# A lower bound on the energy of every unrestricted Hartree–Fock determinant with a given spin projection: 4 electrons in 4 orbitals of C₆ as a pentagonal pyramid with edges of 1.95 Å

C₆, as a pentagonal pyramid (apex last) with edges of 1.95 Å. We keep 4 electrons in 4 localized RHF/6-31G orbitals, and freeze the other 32. Filled in the mean field: 1 = σ(C2–C3–C6), 2 = s(C6). Empty: 3 = σ*(C5–C6), 4 = σ*(C2–C6).

H = Σ h_pq E_pq + ½ Σ (pq|rs) (E_pq E_rs − δ_qr E_ps), where E_pq = a†_p↑ a_q↑ + a†_p↓ a_q↓. It is defined by these rounded integrals, in units of 5 millihartree, with h_pq = h_qp and (pq|rs) = (qp|rs) = (rs|pq). Any others are zero.
h11 = −357, h22 = −392, h33 = −227, h44 = −267, h12 = −36, h13 = −21, h14 = 37, h23 = −7, h24 = 8, h34 = 8
(11|11) = 88, (11|22) = 75, (11|33) = 59, (11|44) = 86, (22|22) = 130, (22|33) = 76, (22|44) = 79, (33|33) = 98, (33|44) = 59, (44|44) = 99
(12|12) = 6, (13|13) = 5, (14|14) = 22, (23|23) = 8, (24|24) = 8, (34|34) = 3
(11|12) = 6, (11|13) = 6, (11|23) = 2, (11|24) = −7, (11|34) = −2, (22|13) = 9, (22|14) = −22, (22|23) = 4, (22|24) = 5, (22|34) = −8, (33|12) = 1, (33|13) = −6, (33|14) = −13, (33|23) = −6, (33|24) = 1, (33|34) = −1, (44|12) = 4, (44|13) = 7, (44|14) = 8, (44|23) = 1, (44|24) = −6, (44|34) = −1
(12|13) = 1, (12|14) = −2, (12|23) = 4, (12|24) = −6, (13|14) = −1, (13|23) = 3, (13|24) = −1, (13|34) = −2, (14|23) = 1, (14|24) = −2, (14|34) = 4, (23|24) = −3, (23|34) = −1, (24|34) = −1

Proved bounds are rounded outwards, and the gaps between them come from the printed numbers. Means, estimates and other approximate numbers below are rounded one at a time, so a list of them can miss its exact total in the last digit, and one that shows as zero may just be small.

Let E be the lowest energy of any single determinant with two up and two down electrons, whose orbitals are real combinations of these and may differ between the spins. A self-consistent field calculation finds only a stationary point. The aim is to prove how far below it the global minimum can be.

## The energy as a quadratic polynomial

A determinant is described by a density matrix γ for each spin, which is symmetric, has γ² = γ, and has the number of electrons as its trace. The mean-field determinant |2200⟩ has the energy −992. If δ↑ and δ↓ are the changes in γ from it, and δ is their sum, the energy changes by exactly
Σ_σ tr F_σ δ_σ + ½ Σ (pq|rs) δ_pq δ_rs − ½ Σ_σ Σ (pr|qs) δ_σpq δ_σrs.
Its Fock matrix F_σpq = h_pq + Σ (pq|rs)(γ↑ + γ↓)_rs − Σ (pr|qs) γ_σrs is
for both spins: F11 = −125, F22 = −118, F33 = 30, F44 = 33, F12 = −30, F13 = −1, F14 = −1, F24 = 1, F34 = −8
The exchange term makes this polynomial non-convex. But we may add Σ_σ tr Λ_σ (γ_σ² − γ_σ) for any symmetric matrices Λ, as that is zero for every determinant. It adds tr Λ δ² to the quadratic part. If that makes it positive definite, completing the square gives a lower bound. We settle for the first such bound that comes within 2 millihartree of our upper bound, if one does.

## The natural multipliers

To cancel the linear terms among the filled orbitals and among the empty ones, take Λ = γ (μ − F) γ + (1 − γ)(F − μ)(1 − γ), where μ is free because the trace of δ_σ is zero. That leaves only the elements of F between filled and empty orbitals, which vanish at a stationary point. Choose μ to make the quadratic part as positive as possible:
for both spins, μ = −28: Λ11 = 97, Λ22 = 90, Λ33 = 58, Λ44 = 61, Λ12 = 30, Λ34 = −8

Two kinds of change are most likely to make the quadratic part negative, because they move the two spins oppositely and so cost no Coulomb energy. Let Δ = F_aa − F_ii, averaged over the spins that move. Rotating a filled orbital i towards an empty one a, with δ↑_ia = −δ↓_ia = x, gives 2x² (Δ − (ii|aa) − (ia|ia)). Moving occupation, with δ↑_aa = −δ↑_ii = −δ↓_aa = δ↓_ii = x, gives 2x² (Δ − ½ (ii|ii) − ½ (aa|aa) + (ia|ia)).

| i → a | Δ | bracket for rotating | bracket for moving occupation |
| --- | --- | --- | --- |
| 1 → 3 | 155 | 91 | 67 |
| 1 → 4 | 158 | 50 | 86.5 |
| 2 → 3 | 148 | 64 | 42 |
| 2 → 4 | 151 | 64 | 44.5 |

An exact Cholesky factorization shows that the quadratic part is positive definite on traceless δ↑ and δ↓. Its lowest eigenvalue, for tr δ↑² + tr δ↓² = 1, is about 3.4. Completing the square on the linear terms that remain puts the polynomial's minimum at most 0.08 below −992, so E ≥ −992.08.

Going downhill numerically from 40 random starts gets only about 0.068 below the mean field, so we keep the mean-field determinant.

## What correlation adds

Let E′ be the lowest energy of any state of 4 electrons.

H is small enough to diagonalize numerically, so we use the ground state and its energy to choose a short trial state, allowing up to six configurations and 20 determinants in all. For an upper bound, mix these configurations, where |↑↓02⟩ means a†_1↑ a†_2↓ a†_4↑ a†_4↓ acting on the vacuum, and so on:
φ1 = |2200⟩
φ2 = |0202⟩
φ3 = |2020⟩
φ4 = |↑↓02⟩ − |↓↑02⟩
φ5 = |2002⟩
φ6 = |2↑0↓⟩ − |2↓0↑⟩
The determinant |2200⟩ has the energy −2·357 − 2·392 + 88 + 130 + 4·75 − 2·6 = −992. By the Slater–Condon rules, the lower triangle of ⟨φi|H + 992|φj⟩ is
φ1: 0
φ2: 22, 203
φ3: 8, 0, 236
φ4: 4, −52, 0, 378
φ5: 8, 6, 3, −40, 231
φ6: 2, 4, −2, −70, −20, 176
Take ψ′ = 50 φ1 − 6 φ2 − 2 φ3 − 2 φ4 − 2 φ5 − φ6. Then ⟨ψ′|H + 992|ψ′⟩ = −8256 and ⟨ψ′|ψ′⟩ = 2554, so E′ ≤ −992 − 8256/2554 ≤ −995.23.

So no such determinant comes within 3.15 of the true energy.

## Result

So −992.08 ≤ E ≤ −992.00 is proved for this Hamiltonian. No such determinant is more than 0.08 below the mean-field one.

# The same method for 7 electrons in 5 orbitals of the isocyanato radical with its C–O bond stretched to 1.35 Å

The isocyanato radical (CNO, SMILES [N]=C=O), with its C–O bond stretched from 1.16 to 1.35 Å. It lies along z. Bond lengths in Å: N–C 1.20. We keep 7 electrons in 5 localized ROHF/cc-pVDZ orbitals of the doublet, and freeze the other 14. Filled in the mean field: 1 = sp(N), 2 = px(O), 3 = πy(C–O). Half filled: 4 = py(N) − py(O). Empty: 5 = πy*(N–C–O).

H = Σ h_pq E_pq + ½ Σ (pq|rs) (E_pq E_rs − δ_qr E_ps), where E_pq = a†_p↑ a_q↑ + a†_p↓ a_q↓. It is defined by these rounded integrals, in units of 10 millihartree, with h_pq = h_qp and (pq|rs) = (qp|rs) = (rs|pq). Any others are zero.
h11 = −285, h22 = −307, h33 = −296, h44 = −278, h55 = −246, h34 = 13, h35 = −17, h45 = 5
(11|11) = 77, (11|22) = 20, (11|33) = 26, (11|44) = 48, (11|55) = 42, (22|22) = 72, (22|33) = 53, (22|44) = 35, (22|55) = 38, (33|33) = 51, (33|44) = 39, (33|55) = 43, (44|44) = 48, (44|55) = 45, (55|55) = 51
(13|13) = 1, (14|14) = 5, (15|15) = 4, (23|23) = 2, (24|24) = 1, (25|25) = 1, (34|34) = 13, (35|35) = 9, (45|45) = 13
(11|34) = 12, (11|35) = 2, (11|45) = 18, (22|34) = −16, (22|35) = 8, (22|45) = −12, (33|34) = −9, (33|35) = 2, (33|45) = −9, (44|34) = 5, (44|35) = 2, (44|45) = 6, (55|34) = 4, (55|35) = −5
(13|14) = 2, (13|15) = 1, (14|15) = 5, (23|24) = −1, (23|25) = 1, (24|25) = −1, (34|35) = −6, (34|45) = 9, (35|45) = 1

Let E be the lowest energy of any single determinant with four up and three down electrons, whose orbitals are real combinations of these and may differ between the spins.

## The energy as a quadratic polynomial

The mean-field determinant |222↑0⟩ has the energy −1239.
Its Fock matrix F_σpq = h_pq + Σ (pq|rs)(γ↑ + γ↓)_rs − Σ (pr|qs) γ_σrs is
for spin up: F11 = −74, F22 = −57, F33 = −64, F44 = −53, F55 = 18, F34 = −5, F35 = −4, F45 = 1
for spin down: F11 = −69, F22 = −56, F33 = −51, F44 = −5, F55 = 31, F35 = 5, F45 = 7

## The natural multipliers

Choose μ to make the quadratic part as positive as possible:
for spin up, μ = 6: Λ11 = 80, Λ22 = 63, Λ33 = 70, Λ44 = 59, Λ55 = 12, Λ34 = 5
for spin down, μ = −17: Λ11 = 52, Λ22 = 39, Λ33 = 34, Λ44 = 12, Λ55 = 48, Λ45 = 7

When only one spin can move, either kind gives x² (Δ − (ii|aa) + (ia|ia)).

| i → a | Δ | bracket for rotating | bracket for moving occupation |
| --- | --- | --- | --- |
| 1 → 4, down only | 64 | 21 | 21 |
| 1 → 5 | 96 | 50 | 36 |
| 2 → 4, down only | 51 | 17 | 17 |
| 2 → 5 | 81 | 42 | 20.5 |
| 3 → 4, down only | 46 | 20 | 20 |
| 3 → 5 | 82 | 30 | 40 |
| 4 → 5, up only | 71 | 39 | 39 |

Here the quadratic part isn't positive. Its lowest eigenvalue, for tr δ↑² + tr δ↓² = 1, is about −6.1. For example, with the nonzero elements
δ↑22 = 1, δ↑33 = 1, δ↑55 = −2, δ↑34 = −1, δ↑35 = 1, δ↑45 = −1, δ↓33 = −1, δ↓55 = 1, δ↓34 = 2, δ↓35 = −1, δ↓45 = 1
it is −87. Either there is a lower determinant, or these multipliers are too weak to show that there isn't.

## A lower determinant

Going downhill numerically from 40 random starts, and keeping the lowest result, leads to these orbitals, as unnormalized combinations of orbitals 1 to 5:
for spin up: (1, 0, 0, 0, 0), (0, 1, 0, 0, 0), (0, 0, 1, 0, 0.16) and (0, 0, 0, 1, −0.07)
for spin down: (1, 0, 0, 0, 0), (0, 1, 0, 0, 0) and (0, 0, 1, 0.21, −0.2)
Its occupations are about (2.00, 2.00, 1.90, 1.04, 0.07), and its mean of S² is about 0.86. Evaluating its energy exactly gives E ≤ −1240.97, which is about 1.97 below the mean field.

Its Fock matrix, which the working uses unrounded, has these elements, apart from any that round to zero:
for spin up: F11 = −70.9, F22 = −63.5, F33 = −67, F44 = −53.6, F55 = 20.8, F34 = 2.4, F35 = −15, F45 = 5.9
for spin down: F11 = −66.5, F22 = −61.3, F33 = −47, F44 = −3.2, F55 = 29.6, F34 = −8.2, F35 = 14, F45 = 9.3

With the same rule for Λ about this determinant, the best choice is μ = 5 for spin up and μ = −27 for spin down.

The quadratic part's lowest eigenvalue is then about −3.6, which isn't enough.

## Using the limits on the occupations

So far nothing says directly that each occupation lies between 0 and 1. The term (pp|pp) δ↑_pp δ↓_pp can then be negative even for a filled or an empty orbital, by taking one spin's occupation outside that range. But γ↑_pp γ↓_pp and (1 − γ↑_pp)(1 − γ↓_pp) are nonnegative, so we may subtract multiples of them, which cancels part of that term. Tuning for the most positive quadratic part, with a penalty on large multiples, and then rounding, subtract
17(1 − γ↑33)(1 − γ↓33)

With the same rule for Λ about this determinant, the best choice is μ = 5 for spin up and μ = −26 for spin down.

The quadratic part's lowest eigenvalue is then about −3.2, which isn't enough.

## Tuning all the multipliers

Large enough multipliers always make the quadratic part positive, but they leave a linear term, and completing the square then costs something. Tuning all the multipliers numerically for the best bound, with a safety margin so that the quadratic part stays positive when they are rounded, gives
for spin up: Λ11 = 72.1, Λ22 = 63.4, Λ33 = 73.1, Λ44 = 55.8, Λ55 = 18, Λ34 = −3.9, Λ35 = −5.8, Λ45 = 2.3
for spin down: Λ11 = 39.5, Λ22 = 33.1, Λ33 = 29.8, Λ44 = 25.3, Λ55 = 57, Λ34 = −2.4, Λ35 = 10, Λ45 = 7.6
and, in place of any earlier ones, the nonnegative products to subtract are 31.1(1 − γ↑11)(1 − γ↓11) + 10.1 γ↑55 γ↓55.

An exact Cholesky factorization shows that the quadratic part is positive definite on traceless δ↑ and δ↓. Its lowest eigenvalue, for tr δ↑² + tr δ↓² = 1, is about 0.14. Completing the square on the linear terms that remain puts the polynomial's minimum at most 0.16 below −1240.97, so E ≥ −1241.13.

## What correlation adds

Let E′ be the lowest energy of any state of 7 electrons.

H is small enough to diagonalize numerically, so we use the ground state and its energy to choose a short trial state, allowing up to six configurations and 20 determinants in all. For an upper bound, mix these configurations, where |222↑0⟩ means a†_1↑ a†_1↓ a†_2↑ a†_2↓ a†_3↑ a†_3↓ a†_4↑ acting on the vacuum, and so on:
φ1 = |222↑0⟩
φ2 = |22↑↑↓⟩ − 2|22↑↓↑⟩ + |22↓↑↑⟩
φ3 = |220↑2⟩
φ4 = |22↑20⟩
φ5 = |2202↑⟩
φ6 = |0222↑⟩
The determinant |222↑0⟩ has the energy −2·285 − 2·307 − 2·296 − 278 + 77 + 72 + 51 + 4·20 + 4·26 + 2·48 + 4·53 + 2·35 + 2·39 − 2·1 − 5 − 2·2 − 1 − 13 = −1239. By the Slater–Condon rules, the lower triangle of ⟨φi|H + 1239|φj⟩ is
φ1: 0
φ2: −27, 390
φ3: 9, 27, 112
φ4: 0, 48, −1, 20
φ5: 6, −36, −19, −4, 82
φ6: −5, 6, 0, −1, 1, 107
Take ψ′ = 50 φ1 + 4 φ2 − 6 φ3 − 10 φ4 − 3 φ5 + 2 φ6. Then ⟨ψ′|H + 1239|ψ′⟩ = −10754 and ⟨ψ′|ψ′⟩ = 2745, so E′ ≤ −1239 − 10754/2745 ≤ −1242.91.

So no such determinant comes within 1.78 of the true energy.

## Result

So −1241.13 ≤ E ≤ −1240.97 is proved for this Hamiltonian. No such determinant is more than 0.16 below the one that was found.

# The same method for 7 electrons in 5 orbitals of the isocyanato radical with its C–O bond stretched to 1.65 Å

The isocyanato radical (CNO, SMILES [N]=C=O), with its C–O bond stretched from 1.16 to 1.65 Å. It lies along z. Bond lengths in Å: N–C 1.20. We keep 7 electrons in 5 localized ROHF/cc-pVDZ orbitals of the doublet, and freeze the other 14. Filled in the mean field: 1 = sp(N), 2 = px(O), 3 = πy(C–O). Half filled: 4 = py(N) + py(C) − py(O). Empty: 5 = πy*(N–C).

H = Σ h_pq E_pq + ½ Σ (pq|rs) (E_pq E_rs − δ_qr E_ps), where E_pq = a†_p↑ a_q↑ + a†_p↓ a_q↓. It is defined by these rounded integrals, in units of 10 millihartree, with h_pq = h_qp and (pq|rs) = (qp|rs) = (rs|pq). Any others are zero.
h11 = −276, h22 = −305, h33 = −289, h44 = −268, h55 = −227, h34 = 19, h35 = −20, h45 = −1
(11|11) = 77, (11|22) = 17, (11|33) = 23, (11|44) = 47, (11|55) = 45, (22|22) = 76, (22|33) = 56, (22|44) = 32, (22|55) = 29, (33|33) = 53, (33|44) = 36, (33|55) = 36, (44|44) = 47, (44|55) = 46, (55|55) = 52
(13|13) = 1, (14|14) = 5, (15|15) = 5, (23|23) = 3, (24|24) = 1, (34|34) = 14, (35|35) = 6, (45|45) = 12
(11|34) = 13, (11|35) = 3, (11|45) = 17, (22|34) = −19, (22|35) = 7, (22|45) = −10, (33|34) = −13, (33|35) = 4, (33|45) = −8, (44|34) = 6, (44|35) = 1, (44|45) = 6, (55|34) = 8, (55|35) = −5, (55|45) = 1
(13|14) = 2, (13|15) = 1, (14|15) = 5, (23|24) = −2, (23|25) = 1, (34|35) = −5, (34|45) = 7, (35|45) = 4

Let E be the lowest energy of any single determinant with four up and three down electrons, whose orbitals are real combinations of these and may differ between the spins.

## The energy as a quadratic polynomial

The mean-field determinant |222↑0⟩ has the energy −1216.
Its Fock matrix F_σpq = h_pq + Σ (pq|rs)(γ↑ + γ↓)_rs − Σ (pr|qs) γ_σrs is
for spin up: F11 = −78, F22 = −55, F33 = −60, F44 = −58, F55 = 16, F34 = −6, F35 = −4, F45 = −3
for spin down: F11 = −73, F22 = −54, F33 = −46, F44 = −11, F55 = 28, F35 = 3, F45 = 3

## The natural multipliers

Choose μ to make the quadratic part as positive as possible:
for spin up, μ = 1: Λ11 = 79, Λ22 = 56, Λ33 = 61, Λ44 = 59, Λ55 = 15, Λ34 = 6
for spin down, μ = −19: Λ11 = 54, Λ22 = 35, Λ33 = 27, Λ44 = 8, Λ55 = 47, Λ45 = 3

| i → a | Δ | bracket for rotating | bracket for moving occupation |
| --- | --- | --- | --- |
| 1 → 4, down only | 62 | 20 | 20 |
| 1 → 5 | 97.5 | 47.5 | 38 |
| 2 → 4, down only | 43 | 12 | 12 |
| 2 → 5 | 76.5 | 47.5 | 12.5 |
| 3 → 4, down only | 35 | 13 | 13 |
| 3 → 5 | 75 | 33 | 28.5 |
| 4 → 5, up only | 74 | 40 | 40 |

Here the quadratic part isn't positive. Its lowest eigenvalue, for tr δ↑² + tr δ↓² = 1, is about −10. For example, with the nonzero elements
δ↑22 = 1, δ↑33 = 1, δ↑55 = −2, δ↑34 = −1, δ↓33 = −1, δ↓55 = 1, δ↓34 = 2, δ↓35 = −1
it is −104. Either there is a lower determinant, or these multipliers are too weak to show that there isn't.

## A lower determinant

Going downhill numerically from 40 random starts, and keeping the lowest result, leads to these orbitals, as unnormalized combinations of orbitals 1 to 5:
for spin up: (1, 0, 0, 0, 0), (0, 1, 0, 0, 0), (0, 0, 1, 0, 0.13) and (0, 0, 0, 1, 0.07)
for spin down: (1, 0, 0, 0, 0), (0, 1, 0, 0, 0) and (0, 0, 1, 0.09, −0.13)
Its occupations are about (2.00, 2.00, 1.96, 1.00, 0.04), and its mean of S² is about 0.82. Evaluating its energy exactly gives E ≤ −1217.11, which is about 1.11 below the mean field.

Its Fock matrix, which the working uses unrounded, has these elements, apart from any that round to zero:
for spin up: F11 = −74.1, F22 = −60.5, F33 = −63.4, F44 = −58.3, F55 = 18.3, F34 = −0.9, F35 = −10.8, F45 = −5.6
for spin down: F11 = −68.2, F22 = −58.6, F33 = −45.4, F44 = −8.3, F55 = 27.3, F34 = −2.5, F35 = 9.1, F45 = 7.2

With the same rule for Λ about this determinant, the best choice is μ = 1 for spin up and μ = −16 for spin down.

The quadratic part's lowest eigenvalue is then about −7.9, which isn't enough.

## Using the limits on the occupations

Tuning for the most positive quadratic part, with a penalty on large multiples, and then rounding, subtract
44(1 − γ↑33)(1 − γ↓33) + 23 γ↑55 γ↓55

With the same rule for Λ about this determinant, the best choice is μ = 5 for spin up and μ = −16 for spin down.

The quadratic part's lowest eigenvalue is then about −6.4, which isn't enough.

## Tuning all the multipliers

Tuning all the multipliers numerically for the best bound, with a safety margin so that the quadratic part stays positive when they are rounded, gives
for spin up: Λ11 = 70.2, Λ22 = 62.4, Λ33 = 64.7, Λ44 = 57, Λ55 = 16.9, Λ34 = −2.3, Λ35 = −13.5, Λ45 = 9.4
for spin down: Λ11 = 40.9, Λ22 = 35.6, Λ33 = 34.8, Λ44 = 19.4, Λ55 = 53.8, Λ35 = 6.8, Λ45 = 4.3
and, in place of any earlier ones, the nonnegative products to subtract are 36.6(1 − γ↑11)(1 − γ↓11) + 10.1(1 − γ↑22)(1 − γ↓22) + 22.8(1 − γ↑33)(1 − γ↓33) + 14.1 γ↑55 γ↓55.

An exact Cholesky factorization shows that the quadratic part is positive definite on traceless δ↑ and δ↓. Its lowest eigenvalue, for tr δ↑² + tr δ↓² = 1, is about 0.14. Completing the square on the linear terms that remain puts the polynomial's minimum at most 2.5 below −1217.11, so E ≥ −1219.61.

That leaves room for a lower determinant, so we try 260 more random starts, but they do no better than the first 40.

## Result

So −1219.61 ≤ E ≤ −1217.11 is proved for this Hamiltonian. No such determinant is more than 2.50 below the one that was found.

# The same method for 7 electrons in 5 orbitals of the isocyanato radical with its C–O bond stretched to 2.90 Å

The isocyanato radical (CNO, SMILES [N]=C=O), with its C–O bond stretched from 1.16 to 2.90 Å. It lies along z. Bond lengths in Å: N–C 1.20. We keep 7 electrons in 5 localized ROHF/cc-pVDZ orbitals of the doublet, and freeze the other 14. Filled in the mean field: 1 = sp(N), 2 = px(O), 3 = py(O). Half filled: 4 = πy(N–C). Empty: 5 = πy*(N–C).

H = Σ h_pq E_pq + ½ Σ (pq|rs) (E_pq E_rs − δ_qr E_ps), where E_pq = a†_p↑ a_q↑ + a†_p↓ a_q↓. It is defined by these rounded integrals, in units of 10 millihartree, with h_pq = h_qp and (pq|rs) = (qp|rs) = (rs|pq). Any others are zero.
h11 = −248, h22 = −314, h33 = −314, h44 = −219, h55 = −169, h34 = 1, h35 = −2, h45 = −20
(11|11) = 78, (11|22) = 12, (11|33) = 12, (11|44) = 54, (11|55) = 44, (22|22) = 80, (22|33) = 72, (22|44) = 14, (22|55) = 16, (33|33) = 80, (33|44) = 14, (33|55) = 16, (44|44) = 57, (44|55) = 51, (55|55) = 55
(14|14) = 5, (15|15) = 4, (23|23) = 4, (45|45) = 14
(11|45) = 17, (22|35) = 1, (22|45) = −2, (33|34) = −1, (33|35) = 1, (33|45) = −2, (44|45) = 8, (55|45) = −2
(14|15) = 5

Let E be the lowest energy of any single determinant with four up and three down electrons, whose orbitals are real combinations of these and may differ between the spins.

## The energy as a quadratic polynomial

The mean-field determinant |222↑0⟩ has the energy −1198.
Its Fock matrix F_σpq = h_pq + Σ (pq|rs)(γ↑ + γ↓)_rs − Σ (pr|qs) γ_σrs is
for spin up: F11 = −73, F22 = −56, F33 = −56, F44 = −60, F55 = 16, F35 = 1, F45 = 1
for spin down: F11 = −68, F22 = −56, F33 = −56, F44 = −3, F55 = 30, F35 = 1, F45 = 9

## The natural multipliers

Choose μ to make the quadratic part as positive as possible:
for spin up, μ = −7: Λ11 = 66, Λ22 = 49, Λ33 = 49, Λ44 = 53, Λ55 = 23
for spin down, μ = −26: Λ11 = 42, Λ22 = 30, Λ33 = 30, Λ44 = 23, Λ55 = 56, Λ45 = 9

| i → a | Δ | bracket for rotating | bracket for moving occupation |
| --- | --- | --- | --- |
| 1 → 4, down only | 65 | 16 | 16 |
| 1 → 5 | 93.5 | 45.5 | 31 |
| 2 → 4, down only | 53 | 39 | 39 |
| 2 → 5 | 79 | 63 | 11.5 |
| 3 → 4, down only | 53 | 39 | 39 |
| 3 → 5 | 79 | 63 | 11.5 |
| 4 → 5, up only | 76 | 39 | 39 |

Here the quadratic part isn't positive. Its lowest eigenvalue, for tr δ↑² + tr δ↓² = 1, is about −5.0. For example, with the nonzero elements
δ↓23 = 1
it is −8. Either there is a lower determinant, or these multipliers are too weak to show that there isn't.

Going downhill numerically from 40 random starts finds nothing that is even a millihartree lower.

## Using the limits on the occupations

Tuning for the most positive quadratic part, with a penalty on large multiples, and then rounding, subtract
18(1 − γ↑22)(1 − γ↓22) + 18(1 − γ↑33)(1 − γ↓33) + 6 γ↑55 γ↓55

With the same rule for Λ about this determinant, the best choice is μ = −9 for spin up and μ = −23 for spin down.

The quadratic part's lowest eigenvalue is then about −2.6, which isn't enough.

## Tuning all the multipliers

Tuning all the multipliers numerically for the best bound, with a safety margin so that the quadratic part stays positive when they are rounded, gives
for spin up: Λ11 = 63.7, Λ22 = 51.7, Λ33 = 51.7, Λ44 = 50.1, Λ55 = 26.1
for spin down: Λ11 = 44.1, Λ22 = 36.2, Λ33 = 36.2, Λ44 = 21.4, Λ55 = 54.6, Λ45 = 8.3
and, in place of any earlier ones, the nonnegative products to subtract are 21.9(1 − γ↑11)(1 − γ↓11) + 19.3(1 − γ↑22)(1 − γ↓22) + 19.5(1 − γ↑33)(1 − γ↓33) + 8.1 γ↑55 γ↓55.

An exact Cholesky factorization shows that the quadratic part is positive definite on traceless δ↑ and δ↓. Its lowest eigenvalue, for tr δ↑² + tr δ↓² = 1, is about 0.27. Completing the square on the linear terms that remain puts the polynomial's minimum at most 0.23 below −1198, so E ≥ −1198.23.

## What correlation adds

Let E′ be the lowest energy of any state of 7 electrons.

H is small enough to diagonalize numerically, so we use the ground state and its energy to choose a short trial state, allowing up to six configurations and 20 determinants in all. For an upper bound, mix these configurations, where |222↑0⟩ means a†_1↑ a†_1↓ a†_2↑ a†_2↓ a†_3↑ a†_3↓ a†_4↑ acting on the vacuum, and so on:
φ1 = |222↑0⟩
φ2 = |0222↑⟩
φ3 = |022↑2⟩
φ4 = |2220↑⟩
φ5 = |22↑↑↓⟩ − |22↓↑↑⟩
The determinant |222↑0⟩ has the energy −2·248 − 2·314 − 2·314 − 219 + 78 + 80 + 80 + 4·12 + 4·12 + 2·54 + 4·72 + 2·14 + 2·14 − 5 − 2·4 = −1198. By the Slater–Condon rules, the lower triangle of ⟨φi|H + 1198|φj⟩ is
φ1: 0
φ2: −5, 96
φ3: 4, 22, 152
φ4: 1, 5, −5, 39
φ5: −2, 0, 0, 0, 126
Take ψ′ = 50 φ1 + 3 φ2 − 2 φ3 − 2 φ4 + φ5. Then ⟨ψ′|H + 1198|ψ′⟩ = −1310 and ⟨ψ′|ψ′⟩ = 2519, so E′ ≤ −1198 − 1310/2519 ≤ −1198.52.

So no such determinant comes within 0.29 of the true energy.

## Result

So −1198.23 ≤ E ≤ −1198.00 is proved for this Hamiltonian. No such determinant is more than 0.23 below the mean-field one.